A decomino in the magnetic field B = 2

· ■ ■ ■
■ ■ ■ ·
■ ■ · ·
■ ■ · ·

These unit squares have the origin at the picture's lower left corner. Bound the lowest eigenvalue λ₁ of the continuum (−i∇ − A)², with curl A = B and hard walls.

Bounds, including that on |A|, are rounded outwards (lower ones down, upper ones up). Percentages come from the printed bounds.

The flux is 2×10/2π = 3.18 quanta. Take A = B(0.1x − 0.5y + 0.9, 0.5x − 0.1y − 0.7).

hull corner | A/B | squared
(0, 0) | (0.9, −0.7) | 1.3
(2, 0) | (1.1, 0.3) | 1.3
(4, 3) | (−0.2, 1) | 1.04
(4, 4) | (−0.7, 0.9) | 1.3
(1, 4) | (−1, −0.6) | 1.36
(0, 3) | (−0.6, −1) | 1.36

So |A| ≤ 1.17B, and by the triangle inequality no √λₙ moves faster than 1.17 per unit of B. If the bound so carried for level n exceeds Ritz value n − 1, Lehmann–Goerisch restores tight lower bounds below n. Each step thus spends at least one level. At B = 0, where Lehmann–Goerisch starts the chain from Liu's bound on a higher level, 3.1676 ≤ λ₁ ≤ 3.1680. Each row carries one bound to the next field, checks it against the Ritz value below it, and encloses λ₁ there.

at the old B | new B | carried bound | Ritz | λ₁
λ₂₂ ≥ 37.41 | 0.1 | (√37.41 − 0.117)² ≥ 35.99 | λ₂₁ ≤ 35.52 | 3.168 to 3.169
λ₂₁ ≥ 35.16 | 0.2 | (√35.16 − 0.117)² ≥ 33.78 | λ₂₀ ≤ 33.37 | 3.171 to 3.172
λ₂₀ ≥ 33.15 | 0.22 | (√33.15 − 0.0234)² ≥ 32.88 | λ₁₉ ≤ 32.42 | 3.172 to 3.173
λ₁₉ ≥ 32.18 | 0.4 | (√32.18 − 0.2106)² ≥ 29.83 | λ₁₈ ≤ 29.48 | 3.183 to 3.184
λ₁₇ ≥ 28.80 | 0.5 | (√28.80 − 0.117)² ≥ 27.55 | λ₁₆ ≤ 27.26 | 3.192 to 3.193
λ₁₆ ≥ 27.08 | 0.64 | (√27.08 − 0.1638)² ≥ 25.40 | λ₁₅ ≤ 25.11 | 3.208 to 3.209
λ₁₅ ≥ 24.96 | 0.7 | (√24.96 − 0.0702)² ≥ 24.26 | λ₁₄ ≤ 23.98 | 3.216 to 3.217
λ₁₄ ≥ 23.81 | 0.74 | (√23.81 − 0.0468)² ≥ 23.35 | λ₁₃ ≤ 23.21 | 3.222 to 3.223
λ₁₃ ≥ 22.97 | 0.8 | (√22.97 − 0.0702)² ≥ 22.30 | λ₁₂ ≤ 22.09 | 3.231 to 3.232
λ₁₂ ≥ 21.90 | 0.94 | (√21.90 − 0.1638)² ≥ 20.39 | λ₁₁ ≤ 20.12 | 3.255 to 3.256
λ₁₁ ≥ 20.03 | 1.06 | (√20.03 − 0.1404)² ≥ 18.79 | λ₁₀ ≤ 18.63 | 3.279 to 3.280
λ₁₀ ≥ 18.59 | 1.28 | (√18.59 − 0.2574)² ≥ 16.43 | λ₉ ≤ 16.22 | 3.329 to 3.331
λ₉ ≥ 16.15 | 1.4 | (√16.15 − 0.1404)² ≥ 15.04 | λ₈ ≤ 14.86 | 3.361 to 3.362
λ₈ ≥ 14.82 | 1.6 | (√14.82 − 0.234)² ≥ 13.07 | λ₇ ≤ 12.91 | 3.420 to 3.421
λ₇ ≥ 12.87 | 1.68 | (√12.87 − 0.0936)² ≥ 12.20 | λ₆ ≤ 12.00 | 3.445 to 3.447
λ₆ ≥ 11.94 | 1.74 | (√11.94 − 0.0702)² ≥ 11.45 | λ₅ ≤ 11.39 | 3.465 to 3.467
λ₅ ≥ 11.30 | 1.98 | (√11.30 − 0.2808)² ≥ 9.491 | λ₄ ≤ 9.305 | 3.551 to 3.553
λ₄ ≥ 9.260 | 2 | (√9.260 − 0.0234)² ≥ 9.118 | λ₃ ≤ 6.631 | 3.55937 to 3.55991

After 18 steps with 1331 quintic functions (6.4 s), 3.55937 ≤ λ₁ ≤ 3.55991, a width of 0.14% of the magnetic shift, which is about 3.55991 − 3.1676 = 0.39231. Also 4.732 ≤ λ₂ ≤ 4.734 and 6.629 ≤ λ₃ ≤ 6.631. The Landau bound λ₁ ≥ B reaches 56% of λ₁, and the diamagnetic bound, which is the field-free 3.1676, reaches 89%. Uncertified, the field-free state has the position covariance C ≈ [0.256, 0.187; 0.187, 0.513], so its shift B² det C/tr C ≈ 0.501 in the best linear gauge is 1.28 times the true one.